Two-electron density-matrix bounds for selenium dioxide (SeO₂) with Se–O at 2.7 Å, (12e, 9o)

The model geometry is C2v, with these bond lengths in Å: each Se–O 1.60. Angle: O1–Se–O2 115°. From there Se–O1 and Se–O2 are set to 2.7 Å, the pieces moving rigidly. H is the Coulomb Hamiltonian of 12 electrons in the 9 natural orbitals of a ¹A₁ CASSCF/cc-pVDZ solution, with 19 inner orbitals (10 a₁, 1 a₂, 3 b₁, 5 b₂) kept full. This finite model is defined by its integrals in double precision, and its lower bounds say nothing about the continuum.

Orbitals (C2v labels; main atomic weights):
1 (a₁), 2 (b₂): nonbonding; O 2p 99%
3 (b₁): Se 4pπ
4 (b₂): σ(Se–O); O 2p 56%, Se 4p 44%
5 (a₁): σ(Se–O); O 2p 52%, Se 4p 47%
6 (a₂): nonbonding π; O 2p 100%
7 (b₁): nonbonding π; O 2p 99%
8 (a₁): σ*(Se–O); Se 4p 52%, O 2p 47%
9 (b₂): σ*(Se–O); Se 4p 55%, O 2p 45%

The determinant Φ with occupations |222222000⟩ lies at −2548.7560 hartree. E is H's lowest singlet eigenvalue, in millihartree (mEh) from there, and −E will be called the correlation energy. How closely does each positivity condition bound E, and what does it forbid?

Energy bounds are rounded outwards (lower ones down, upper ones up). The gaps and percentages that follow come from the printed numbers, and are rounded down where marked ≥.

⟨H⟩ is linear in the one- and two-electron density matrices (the moments), so its minimum under conditions that every state obeys is a lower bound, here certified in interval arithmetic. The minimizing moments are called the optimum. With annihilators a, occupations n = a†a and their total N, ⟨B†B⟩ ≥ 0 for any linear combination B of monomials aa (D), a†a† (Q) or a†a (G). For aaa (T1) or a†aa (T2), the three-electron terms cancel in ⟨B†B + BB†⟩ ≥ 0. The moments are spin-invariant, and obey the sum rules ⟨X(N − 12)⟩ = ⟨XS_z⟩ = 0 for X = 1 or a†a. So the 12 electrons form 21 singlet and 45 triplet pairs, and the 6 holes 6 and 9. The 492 distinct moments fill blocks of these sizes.
operators | A₁ | A₂ | B₁ | B₂
D, Q, spin 0 | 16 | 9 | 9 | 11
D, Q, spin 1 | 7 | 9 | 9 | 11
G, spin 0 | 23 | 18 | 18 | 22
G, spin 1 | 23 | 18 | 18 | 22
T1, spin 1/2 | 62 | 58 | 58 | 62
T1, spin 3/2 | 19 | 25 | 21 | 19
T2, spin 1/2 | 189 | 175 | 176 | 189
T2, spin 3/2 | 81 | 83 | 79 | 81

H couples Φ by V = 353 mEh to a function with occupations |222220200⟩ that lies Δ = 11 above it, so those two alone reach about Δ/2 − √(V² + Δ²/4) = −348. Full CI (666 ¹A₁ functions) gives a state Ψ with the leading weights |222222000⟩ 0.199, |222220200⟩ 0.187, |222121110⟩ 0.078, |222211101⟩ 0.075, |222112011⟩ 0.066, |222110211⟩ 0.064 and occupations 1.986, 1.986, 1.982, 1.434, 1.385, 1.025, 0.992, 0.641, 0.569. With such a weight, Φ may lie well above the Hartree–Fock determinant, which would make relative gaps look smaller. Another singlet lies only about 7.8 mEh higher, so an optimum may resemble a mixture of states more than Ψ. Ψ proves E ≤ −619.45 and is numerically exact, so a lower bound's gap to that is its own slack. Among cheaper upper bounds, CISD (56 functions) gives −450, CISDT (202 functions) gives −499 and CISDTQ (455 functions) gives −600.1.

In the ladder, Pauli caps each spin orbital at one electron. An eigenvalue is the least value of a condition's mean square over B with coefficients of norm 1, and the last column has those below −10⁻⁵ of the next two conditions, at each optimum.
conditions | E ≥ | gap | gap over −E | seconds | eigenvalues
D | −16223 | 15603.55 | 2519% | 0.07 | Q −5.0, G −30
D+Pauli | −15861 | 15241.55 | 2460% | 0.06 | Q −1.0, G −10
DQ | −3261 | 2641.55 | 426% | 0.09 | G −2.0, T1 −0.50
DG | −791.6 | 172.15 | 28% | 0.1 | Q −0.31, T1 −0.21
DQG | −646.4 | 26.95 | 4.4% | 0.1 | T1 −0.084, T2 −0.12
DQG+T1 | −645.0 | 25.55 | 4.1% | 0.4 | T2 −0.11
DQG+T2 | −629.04 | 9.59 | 1.5% | 2.5 | T1 −0.00055
DQG+T1+T2 | −629.04 | 9.59 | 1.5% | 2.9 | –

D alone lets orbital 4 [σ(Se–O)] hold 3.21 electrons, and Pauli closes 2.3% of the D gap.

The D+Pauli optimum violates Q, for example on orbital 6 [nonbonding π]. For B = a†₆↑a†₆↓, B†B = (1−n₆↑)(1−n₆↓) = 1 − n₆↑ − n₆↓ + n₆↑n₆↓ has the mean 0.349 in Ψ, but −1.000 in that optimum. In all, Q closes 83% of the D+Pauli gap. Imposing this inequality alone gains next to nothing.

The DQ optimum violates G, for example on orbitals 6, 7 [nonbonding π] and 8, 9 [σ*(Se–O)]. Take B₁ = a†₈↑a₇↑ and B₂ = a†₉↓a₆↓.
rounded mean of | Ψ | DQ
B₁†B₁ = n₇↑(1−n₈↑) = n₇↑ − n₇↑n₈↑ | 0.357 | 0.001
B₂†B₂ = n₆↓(1−n₉↓) = n₆↓ − n₆↓n₉↓ | 0.389 | 0.001
B₁†B₂ = a†₇↑a₈↑a†₉↓a₆↓ = −a†₇↑a†₉↓a₈↑a₆↓ | 0.021 | 0.476
In the last column the cross term's size exceeds the Cauchy–Schwarz limit √(0.001×0.001) = 0.001. For B = B₁ − B₂, ⟨B†B⟩ = 0.001 + 0.001 − 2×0.476 = −0.950, against 0.704 in Ψ. In all, G closes 99% of the DQ gap. Imposing this 2×2 block alone gains next to nothing. All of G on these 4 orbitals gives E ≥ −3218, or 1.6% of the gain from G.

The DG optimum violates Q, for example on orbitals 6, 7 [nonbonding π]. Take B₁ = a†₇↑a†₇↓ and B₂ = a†₆↑a†₆↓.
rounded mean of | Ψ | DG
B₁†B₁ = (1−n₇↑)(1−n₇↓) = 1 − n₇↑ − n₇↓ + n₇↑n₇↓ | 0.365 | 0.100
B₂†B₂ = (1−n₆↑)(1−n₆↓) = 1 − n₆↑ − n₆↓ + n₆↑n₆↓ | 0.349 | 0.074
B₁†B₂ = a₇↓a₇↑a†₆↑a†₆↓ = a†₆↑a†₆↓a₇↓a₇↑ | −0.356 | −0.240
In the last column the cross term's size exceeds the Cauchy–Schwarz limit √(0.100×0.074) = 0.086. For B = B₁ + B₂, ⟨B†B⟩ = 0.100 + 0.074 − 2×0.240 = −0.306, against 0.002 in Ψ. In all, Q closes 84% of the DG gap. Imposing this 2×2 block alone gains next to nothing. All of Q on these 2 orbitals gives E ≥ −777.4, or 9.8% of the gain from Q.

The DQG optimum violates T1, for example on orbitals 4, 5 [σ(Se–O)] and 8, 9 [σ*(Se–O)]. Take B₁ = a₅↓a₅↑a₄↑, B₂ = a₈↓a₈↑a₄↑ and B₃ = a₉↓a₉↑a₄↑ (braces are anticommutators).
rounded mean of | Ψ | DQG
{B₁†, B₁} = n₄↑n₅↑n₅↓ + (1−n₄↑)(1−n₅↑)(1−n₅↓) = 1 − n₄↑ − n₅↑ − n₅↓ + n₄↑n₅↑ + n₄↑n₅↓ + n₅↑n₅↓ | 0.488 | 0.711
{B₂†, B₂} = n₄↑n₈↑n₈↓ + (1−n₄↑)(1−n₈↑)(1−n₈↓) | 0.146 | 0.083
{B₃†, B₃} = n₄↑n₉↑n₉↓ + (1−n₄↑)(1−n₉↑)(1−n₉↓) | 0.096 | 0.042
{B₁†, B₂} = [n₄↑ + (1−n₄↑)]a†₅↑a†₅↓a₈↓a₈↑ = a†₅↑a†₅↓a₈↓a₈↑ | −0.216 | −0.202
{B₁†, B₃} = [n₄↑ + (1−n₄↑)]a†₅↑a†₅↓a₉↓a₉↑ = a†₅↑a†₅↓a₉↓a₉↑ | −0.129 | −0.090
{B₂†, B₃} = [n₄↑ + (1−n₄↑)]a†₈↑a†₈↓a₉↓a₉↑ = a†₈↑a†₈↓a₉↓a₉↑ | 0.036 | −0.038
For B = B₁ + 2B₂ + 2B₃, the last column gives ⟨B†B + BB†⟩ = 0.711 + 4×0.083 + 4×0.042 − 4×0.202 − 4×0.090 − 8×0.038 = −0.261, against 0.364 in Ψ. In all, T1 closes 5.2% of the DQG gap. Imposing this 3×3 block alone gains next to nothing. All of T1 on these 4 orbitals gives E ≥ −645.9, or 36% of the gain from T1.

The DQG optimum violates T2, for example on orbitals 4 [σ(Se–O)], 6, 7 [nonbonding π] and 8, 9 [σ*(Se–O)]. Take B₁ = a†₇↑a₉↑a₈↑, B₂ = a†₇↓a₈↑a₄↓ and B₃ = a†₆↓a₉↑a₄↓.
rounded mean of | Ψ | DQG
{B₁†, B₁} = (1−n₇↑)n₈↑n₉↑ + n₇↑(1−n₈↑)(1−n₉↑) = n₇↑ − n₇↑n₈↑ − n₇↑n₉↑ + n₈↑n₉↑ | 0.322 | 0.323
{B₂†, B₂} = n₄↓(1−n₇↓)n₈↑ + (1−n₄↓)n₇↓(1−n₈↑) | 0.142 | 0.120
{B₃†, B₃} = n₄↓(1−n₆↓)n₉↑ + (1−n₄↓)n₆↓(1−n₉↑) | 0.111 | 0.040
{B₁†, B₂} = −[n₈↑ + (1−n₈↑)]a†₇↓a†₉↑a₇↑a₄↓ = −a†₇↓a†₉↑a₇↑a₄↓ | −0.036 | −0.009
{B₁†, B₃} = [n₉↑ + (1−n₉↑)]a†₆↓a†₈↑a₇↑a₄↓ = a†₆↓a†₈↑a₇↑a₄↓ | −0.131 | −0.108
{B₂†, B₃} = −[n₄↓ + (1−n₄↓)]a†₆↓a†₈↑a₉↑a₇↓ = −a†₆↓a†₈↑a₉↑a₇↓ | −0.011 | −0.051
For B = B₁ + B₂ + 3B₃, the last column gives ⟨B†B + BB†⟩ = 0.323 + 0.120 + 9×0.040 − 2×0.009 − 6×0.108 − 6×0.051 = −0.169, against 0.539 in Ψ. In all, T2 closes 64% of the DQG gap. Imposing this 3×3 block alone gains next to nothing. All of T2 on these 5 orbitals gains next to nothing.

The DQG+T1 optimum violates T2, for example on orbitals 4, 5 [σ(Se–O)], 6, 7 [nonbonding π] and 8, 9 [σ*(Se–O)]. Take B₁ = a†₇↓a₈↑a₄↑, B₂ = a†₇↓a₉↑a₅↑, B₃ = a†₆↓a₈↑a₅↑ and B₄ = a†₆↓a₉↑a₄↑.
rounded mean of | Ψ | DQG+T1
{B₁†, B₁} = n₄↑(1−n₇↓)n₈↑ + (1−n₄↑)n₇↓(1−n₈↑) = n₇↓ − n₄↑n₇↓ + n₄↑n₈↑ − n₇↓n₈↑ | 0.096 | 0.114
{B₂†, B₂} = n₅↑(1−n₇↓)n₉↑ + (1−n₅↑)n₇↓(1−n₉↑) | 0.095 | 0.071
{B₃†, B₃} = n₅↑(1−n₆↓)n₈↑ + (1−n₅↑)n₆↓(1−n₈↑) | 0.078 | 0.063
{B₄†, B₄} = n₄↑(1−n₆↓)n₉↑ + (1−n₄↑)n₆↓(1−n₉↑) | 0.078 | 0.047
{B₁†, B₂} = [(1−n₇↓) + n₇↓]a†₄↑a†₈↑a₉↑a₅↑ = a†₄↑a†₈↑a₉↑a₅↑ | −0.072 | −0.069
{B₁†, B₃} = −[n₈↑ + (1−n₈↑)]a†₄↑a†₆↓a₇↓a₅↑ = −a†₄↑a†₆↓a₇↓a₅↑ | −0.010 | 0.008
{B₁†, B₄} = −[n₄↑ + (1−n₄↑)]a†₆↓a†₈↑a₉↑a₇↓ = −a†₆↓a†₈↑a₉↑a₇↓ | −0.011 | −0.045
{B₂†, B₃} = −[n₅↑ + (1−n₅↑)]a†₆↓a†₉↑a₈↑a₇↓ = −a†₆↓a†₉↑a₈↑a₇↓ | −0.011 | −0.032
{B₂†, B₄} = −[n₉↑ + (1−n₉↑)]a†₅↑a†₆↓a₇↓a₄↑ = −a†₅↑a†₆↓a₇↓a₄↑ | −0.010 | 0.004
{B₃†, B₄} = [(1−n₆↓) + n₆↓]a†₅↑a†₈↑a₉↑a₄↑ = a†₅↑a†₈↑a₉↑a₄↑ | −0.056 | −0.048
For B = B₁ + B₂ + B₃ + B₄, the last column gives ⟨B†B + BB†⟩ = 0.114 + 0.071 + 0.063 + 0.047 − 2×0.069 + 2×0.008 − 2×0.045 − 2×0.032 + 2×0.004 − 2×0.048 = −0.069, against 0.007 in Ψ. In all, T2 closes 62% of the DQG+T1 gap. Imposing this 4×4 block alone gains next to nothing. All of T2 on these 6 orbitals gives E ≥ −644.0, or 6.3% of the gain from T2.

The optima's moments, here and above, are uncertified. In this selection, n with no arrow counts both spins, and S is an orbital's spin.
rounded mean of | Ψ | DQG+T1+T2 | DQG+T1 | DQG | DQ
n₁ | 1.986 | 1.770 | 1.716 | 1.722 | 1.009
n₂ | 1.986 | 1.764 | 1.704 | 1.711 | 1.013
n₃ | 1.982 | 1.646 | 1.678 | 1.706 | 1.996
n₄ | 1.434 | 1.541 | 1.607 | 1.597 | 1.585
n₅ | 1.385 | 1.493 | 1.559 | 1.550 | 1.568
n₆ | 1.025 | 1.216 | 1.241 | 1.244 | 1.000
n₇ | 0.992 | 1.099 | 1.077 | 1.087 | 1.004
n₈ | 0.641 | 0.801 | 0.789 | 0.784 | 1.423
n₉ | 0.569 | 0.669 | 0.630 | 0.599 | 1.402
a†₇↑a†₇↓a₆↓a₆↑ | −0.356 | −0.205 | −0.277 | −0.253 | −0.001
a†₈↑a†₈↓a₅↓a₅↑ | −0.216 | −0.177 | −0.196 | −0.202 | 0.007
a†₉↑a†₉↓a₄↓a₄↑ | −0.194 | −0.178 | −0.220 | −0.233 | 0.007
S₄·S₅ | −0.085 | −0.075 | −0.071 | −0.061 | 0.000
S₈·S₉ | −0.085 | −0.063 | −0.064 | −0.064 | 0.000

So −629.04 ≤ E ≤ −619.45. CISD provably holds at least 450/646.4 ≥ 69.6% of the correlation energy by DQG, and 450/629.04 ≥ 71.5% by DQG+T1+T2.